Enclosing the natural occupation numbers of iminoborane

Iminoborane, HBNH, is linear, in the order H–B–N–H′ along z. It has B–H = 1.18 Å, B–N = 1.24 Å and N–H′ = 1.00 Å. Ĥ is the Coulomb Hamiltonian of 8 electrons (6 more are frozen) in 9 orbitals: 4σ² 5σ² 1π⁴ of Hartree–Fock (RHF) in cc-pVDZ, and the 5 virtual combinations closest to the STO-3G space. Its rounded integrals define a finite-basis problem, not the continuum one. Energies are in mEh, with totals counted from E(RHF) = −80.300 Eh. The Fock levels are 4σ −730 (57% on N), 5σ −606, 1π −421 (72% on N), 2π 336 (73% on B), 6σ 464 (40% on B), 7σ 627 (39% on H′) and 8σ 1262 (53% on B). Percentages are uncertified weights of orbitals on atoms and, below, of vectors in excitations i → a of the RHF determinant (only the largest are listed).

ψ is the lowest of 1436 ¹A₁ states (in C₂v), and n₁ ≥ … ≥ n₉ are the eigenvalues of its spin-summed one-electron density matrix. Given sharp floors L under its energy and β under the next level, bound them from the energies E and occupations of trial states φ: the normalized Møller–Plesset wavefunctions through a given order. Bounds are rounded outwards. Widths are taken from the printed bounds; other table entries, intermediate steps and diagnostics use unrounded values.

As an exception, sums of occupations come from their rounded bounds. The margin (±) from Weyl's inequality is rounded up.

The second ¹A₁ level (93% 1π → 2π), rounded down, is β = 277. A verified Cholesky factorization of Ĥ − β plus a rank-one term proves that only ψ lies below it (this step needs the whole matrix, and is not timed below). A converged Temple bound gives L ≈ −93.387. By Eckart, the angle between φ and ψ has sin²θ ≤ (E − L)/(β − L). Half of any orbital's occupation is a probability, sin²α, and no measurement separates two states by more than their angle, so α moves by at most θ. By min–max this holds for each n_k.

Order 2 lies 2.3204 above L, so θ ≤ arcsin √(2.3204/370.387) ≈ 0.07924. Its n₅ = 0.0350 has α = 0.1327, so ψ's lies between 2 sin²(0.1327 − θ) and 2 sin²(0.1327 + θ), in [0.005, 0.089]. Its n₄ = 1.9653 has α = 1.4388, so ψ's lies between 2 sin²(1.4388 − θ) and 2 sin²(1.4388 + θ), in [1.912, 1.995]. Weyl's inequality with the trace distance gives only n₅ = 0.0350 ± 0.159, which does not even prove it positive. The last column divides by the uncertified true n₅ = 0.0431.
φ | dimension | ms to find φ | E − L | θ ≤ | true θ (uncertified) | n₄ of φ | of ψ | n₅ of φ | of ψ | width/n₅
RHF | 1 | <0.1 | 93.4 | 0.527 | 0.25 | 2 | [1.495, 2] | 0 | [0, 0.505] | 12
order 1 | 78 | 3 | 11.9 | 0.181 | 0.094 | 1.9718 | [1.826, 2] | 0.0285 | [0, 0.175] | 4.1
order 2 | 751 | 7 | 2.32 | 0.0793 | 0.038 | 1.9653 | [1.912, 1.995] | 0.0350 | [0.005, 0.089] | 1.9
order 3 | 1380 | 11 | 0.533 | 0.0380 | 0.018 | 1.9586 | [1.934, 1.978] | 0.0417 | [0.022, 0.067] | 1.0
order 4 | 1436 | 13 | 0.130 | 0.0188 | 0.0085 | 1.9585 | [1.947, 1.969] | 0.0418 | [0.031, 0.054] | 0.53
order 6 | 1436 | 22 | 0.00850 | 0.00479 | 0.0020 | 1.9575 | [1.9546, 1.9603] | 0.0429 | [0.0401, 0.0457] | 0.13
order 8 | 1436 | 36 | 0.000650 | 0.00133 | 0.00051 | 1.9573 | [1.9565, 1.9581] | 0.0431 | [0.0423, 0.0439] | 0.037

With order 8's θ ≤ 0.00133:
occupation | φ's natural orbital | in φ | α | in ψ
n₁ | 99% 4σ | 1.9820 | 1.4757 | [1.9814, 1.9825]
n₂ | 99% 5σ | 1.9780 | 1.4658 | [1.9774, 1.9786]
n₃, n₄ | 100% 1π | 1.9573 | 1.4242 | [1.9565, 1.9581]
n₅, n₆ | 100% 2π | 0.0431 | 0.1473 | [0.0423, 0.0439]
n₇ | 56% 6σ | 0.0215 | 0.1038 | [0.0209, 0.0221]
n₈ | 39% 7σ | 0.0110 | 0.0742 | [0.01060, 0.01140]
n₉ | 69% 8σ | 0.0068 | 0.0583 | [0.00647, 0.00710]

The weak occupations, from n₅ on, add up to [0.1225, 0.1284], while 8 less the others gives [0.1227, 0.1282]. Between 0.02 and 1.98, a common rule for choosing active orbitals, lie n₂ to n₇, and provably no others. Lowering L by 0.1 would widen n₅ to [0.034, 0.054], by 1 to [0.018, 0.079] and by 10 to [0, 0.187].

Varying B–N, with new orbitals, order 8 gives:
B–N | E − L | β − L | θ ≤ | n₄ of φ | of ψ | n₅ of φ | of ψ
1.10 Å | 0.000107 | 461 | 0.000483 | 1.9663 (1π) | [1.96601, 1.96652] | 0.0341 (2π) | [0.03386, 0.03437]
1.24 Å | 0.000650 | 370 | 0.00133 | 1.9573 (1π) | [1.9565, 1.9581] | 0.0431 (2π) | [0.0423, 0.0439]
1.50 Å | 2.39 | 247 | 0.0986 | 1.9366 (1π) | [1.849, 1.988] | 0.0636 (2π) | [0.013, 0.151]
1.70 Å | – | – | no bound | – | – | – | –
2.00 Å | – | – | no bound | – | – | – | –